Is there a gap in a qutrit chain with the moves 01 ↔ 02, 10 ↔ 21 and 11 ↔ 12?

Each site of an infinite chain has the states |0⟩, |1⟩, |2⟩, and H = Σhᵢ, where hᵢ acts on 2 consecutive sites as P₁ + P₂ + P₃ + (1/2)P₄, with orthogonal projectors on
P₁: |01⟩ − |02⟩
P₂: 3|10⟩ − |21⟩
P₃: 2|11⟩ − |12⟩
P₄: the span of |20⟩, |22⟩
Bound Δ, the infimum of the positive spectrum over all finite defects and domain walls between zero-energy states.

All bounds are rounded outwards (lower ones down, upper ones up). The percentage width comes from the printed bounds, as does the percentage after “at least”, which is rounded down.

Up to period 3, the repeating pattern on which no term acts is 0.

Upper bounds. H maps a finite defect in such patterns only to other shapes and positions of it, and any positive level among these is at least Δ. A search of hundreds of defects for low levels gave this example:
- …000 1 000… reaches more than 1000 shapes. Keeping 3, 10, 40, 200, 1000 of them, always adding the narrowest neighbour (widths up to 2, 3, 4, 6, 7), and minimizing ⟨H²⟩/⟨H⟩, which ignores zero modes, gives Δ ≤ 0.645, 0.605, 0.600, 0.600, 0.600.

On 3 sites, h₁+h₂ splits the strings on which it acts into connected classes:
001 002: [[1,−1], [−1,1]]/2, eigenvalues 0, 1
010 011 012 020 021 022: [[14,0,0,−5,−3,0], [0,13,−4,0,−5,0], [0,−4,7,0,0,−5], [−5,0,0,10,0,0], [−3,−5,0,0,6,0], [0,0,−5,0,0,10]]/10, characteristic polynomial 1600x⁶ − 9600x⁵ + 22000x⁴ − 24000x³ + 12648x² − 2886x + 201, eigenvalues 0.120, 0.375, 0.717, 1.26, …
100 210 221: [[9,−3,0], [−3,10,−3], [0,−3,6]]/10, characteristic polynomial 200x³ − 500x² + 372x − 81, eigenvalues 0.391, 0.777, 1.33
101 102 211 212: [[14,−5,−3,0], [−5,14,0,−3], [−3,0,9,−4], [0,−3,−4,3]]/10, characteristic polynomial 1000x⁴ − 4000x³ + 5000x² − 2000x + 9, eigenvalues 0.00455, 0.905, 1.10, 2.00
110 111 112 120 121 122: [[17,0,0,−4,−3,0], [0,16,−4,0,−4,0], [0,−4,10,0,0,−4], [−4,0,0,7,0,0], [−3,−4,0,0,3,0], [0,0,−4,0,0,7]]/10, characteristic polynomial 5000x⁶ − 30000x⁵ + 67550x⁴ − 70950x³ + 35421x² − 7617x + 480, eigenvalues 0.103, 0.395, 0.580, 1.13, …
200: 1/2
201 202: [[2,−1], [−1,2]]/2, eigenvalues 1/2, 3/2
220 (and 1 more with this spectrum): 1

A short certificate, checked exactly, is M = 0.35{h₁,h₂} + 0.4{h₂,h₃} + 0.25{h₃,h₄} + 0.6{h₁,h₃} + 0.4{h₂,h₄} + {h₁,h₄} + ΣᵢΣ_P aᵢ(P) g(P) Pᵢ ≥ 0, where h = Σg(P) P:
projector | g | a₁, a₂, a₃, a₄ | g − Σa
P₁ | 1 | 0.05, 0.35, 0.4, 0.05 | 0.15
P₂ | 1 | 0.05, 0.4, 0.25, 0.15 | 0.15
P₃ | 1 | 0, 0.4, 0.35, 0.1 | 0.15
P₄ | 1/2 | 0.01, 0.1, 0.1, 0.14 | 0.15
The anticommutators have total weight 1 at each distance up to 3, as in H², and farther terms commute and have products ≥ 0. So the translates of M add up to at most H² − 0.15H, and Δ ≥ 0.15.

Lower bounds. Let εₘ be the least nonzero level of m consecutive terms with open ends. Terms more than 1 apart commute, so their products are ≥ 0, and ‖h‖ ≤ 1. Squaring the block and adding its translates, as Knabe did, then gives Δ ≥ (mεₘ − 1)/(m − 1), which no length below makes positive. More flexibly, a semidefinite program makes Σᵢⱼhᵢhⱼ/(m − |i − j|) − γΣhᵢ/m + Y⊗1 − 1⊗Y ≥ 0 on the block, where Y acts on the excited states of m − 1 terms, within each class of strings that they connect. Over all translates Y cancels and only distant products are missing, so H² ≥ γH and Δ ≥ γ.
m | largest matrix | εₘ ≥ | in the class of | unknowns in Y | γ | seconds
2 | 6 | 0.00455 | 101 | 5 | fails (≈ −0.71) | 0.02
3 | 18 | 0.1123 | 1010 | 65 | 0.254 | 0.08
4 | 54 | 0.1195 | 00010 | 504 | 0.361 | 0.3
5 | 162 | 0.1195 | 000010 | 4278 | 0.514 | 16

What mattered at m = 4. Each version of that inequality is limited by a worst block state (uncertified), whose products at distance 0, 1, … add up to about the best γ, in units of its energy. With Y = 0 it has 2, 44, 51, 3% of its energy on successive terms, whereas Y forces equal shares.
version | % of its energy in the leading parts of h | products by distance | γ
Y = 0 | P₃: 71, P₂: 11, P₁: 9, P₄: 9 | 0.956, −1.143, 0.066, 0.001 | none
no products beyond distance 1 | P₃: 69, P₄: 15, P₂: 11, P₁: 5 | 0.9252, −0.8500 | 0.0751
full | P₃: 72, P₄: 12, P₂: 10, P₁: 6 | 0.939, −0.822, 0.182, 0.063 | 0.361

So 0.514 ≤ Δ ≤ 0.600, a width of 14% of the upper bound. The level ε₅ ≤ 0.1196, with ≈0, ≈0, ≈0, 36, 64% of its energy on successive terms, lies at least 76% below Δ: the ends put it inside the bulk gap.